Temple and Schur bounds for Cr₄ as a butterfly

All 4 sites are Cr³⁺ (s = 3/2). H = Σ J Sᵢ·Sⱼ over 5 bonds (model values, cm⁻¹):
J = 12 on 1–2, 1–3, 1–4, 2–3
J = 10 on 2–4
Bound E(S), the lowest energy of total spin S, and find the ground state's spin.

Bounds are rounded outwards (lower ones down, upper ones up), and the terms of Schur's sum are rounded up. Errors and differences come from the printed numbers.

With S(…) summing spins, H is H₀ = 12 S₁·S(3,4) + 12 S(1,3,4)·S₂ plus V = −2 S₂·S₄. If S(3,4) and S(1,3,4) have spins a and b, H₀ has Kambe's levels ε = −6 a(a+1) + 6 S(S+1) − 45. Also −2 S₂·S₄ ≥ −2×(3/2)×(3/2) = −4.5.

By Weyl, a sector's nth level is at least its nth ε − 4.5; ρ is this bound for n = 2. Its first Kambe state has ⟨H⟩ = η ≥ E, where each bond of V adds J × projection factors × the dot product of the groups it joins. V's squared elements w to other states follow from 6j symbols, and only nonzero ones are listed. Temple gives E ≥ η − Σw/(ρ − η) if η < ρ. The Schur complement gives E ≥ L if L < ρ and Σ w/(ε − 4.5 − L) ≤ η − L.

S = 0, 4 multiplets: (a, b) = (3, 3/2) at ε = −117, (2, 3/2) at −81, (1, 3/2) at −57, (0, 3/2) at −45.
  η = −117 − 2×(4/5)×(−15/4) = −111, and ρ = −85.5.
  To (2, 3/2) at −81: w = 2²×63/80 = 3.15
  Temple: E ≥ −111 − 3.15/25.5 ≥ −111.1236.
  Schur: L = −111.123 works, as 3.15/25.623 ≤ 0.122937 ≤ 0.123.

S = 1, 9 multiplets: (a, b) = (3, 3/2) at ε = −105, (3, 5/2) at −105, (2, 1/2) at −69, (2, 3/2) at −69, …
  η = −105 − 2×(4/5)×(−11/4) = −100.6. The lowest ε is degenerate, so Weyl's E ≥ −109.5 stands.

Diagonalization certifies −111.095685 ≤ E(0) ≤ −111.095684. Errors from that upper end, relative to η − E ≈ −111 + 111.095684 = 0.095684, with Schur and Ritz keeping the lowest Kambe states exactly:
  Weyl: ≥ −121.5 (10874%)
  Temple: ≥ −111.1236 (29%)
  1 state: ≥ −111.123 (29%), ≤ −111 (100%)
  2 states: ≥ −111.095739 (0.057%), ≤ −111.09518 (0.53%)
  3 states: ≥ −111.095686 (<0.01%), ≤ −111.095682 (<0.01%)
With the true second level, about −78.344, in place of ρ, Temple's formula would give −111 − 3.15/32.656 ≈ −111.09646, an error of 0.81%.

For other spins Weyl gives E(2) ≥ −85.5 from (3, 3/2), E(3) ≥ −49.5 from (3, 3/2), E(4) ≥ −1.5 from (3, 5/2), and no less for the rest. So S = 0 is lowest, by between −109.5 + 111.095684 = 1.595684 and −100.6 + 111.095685 = 10.495685 cm⁻¹.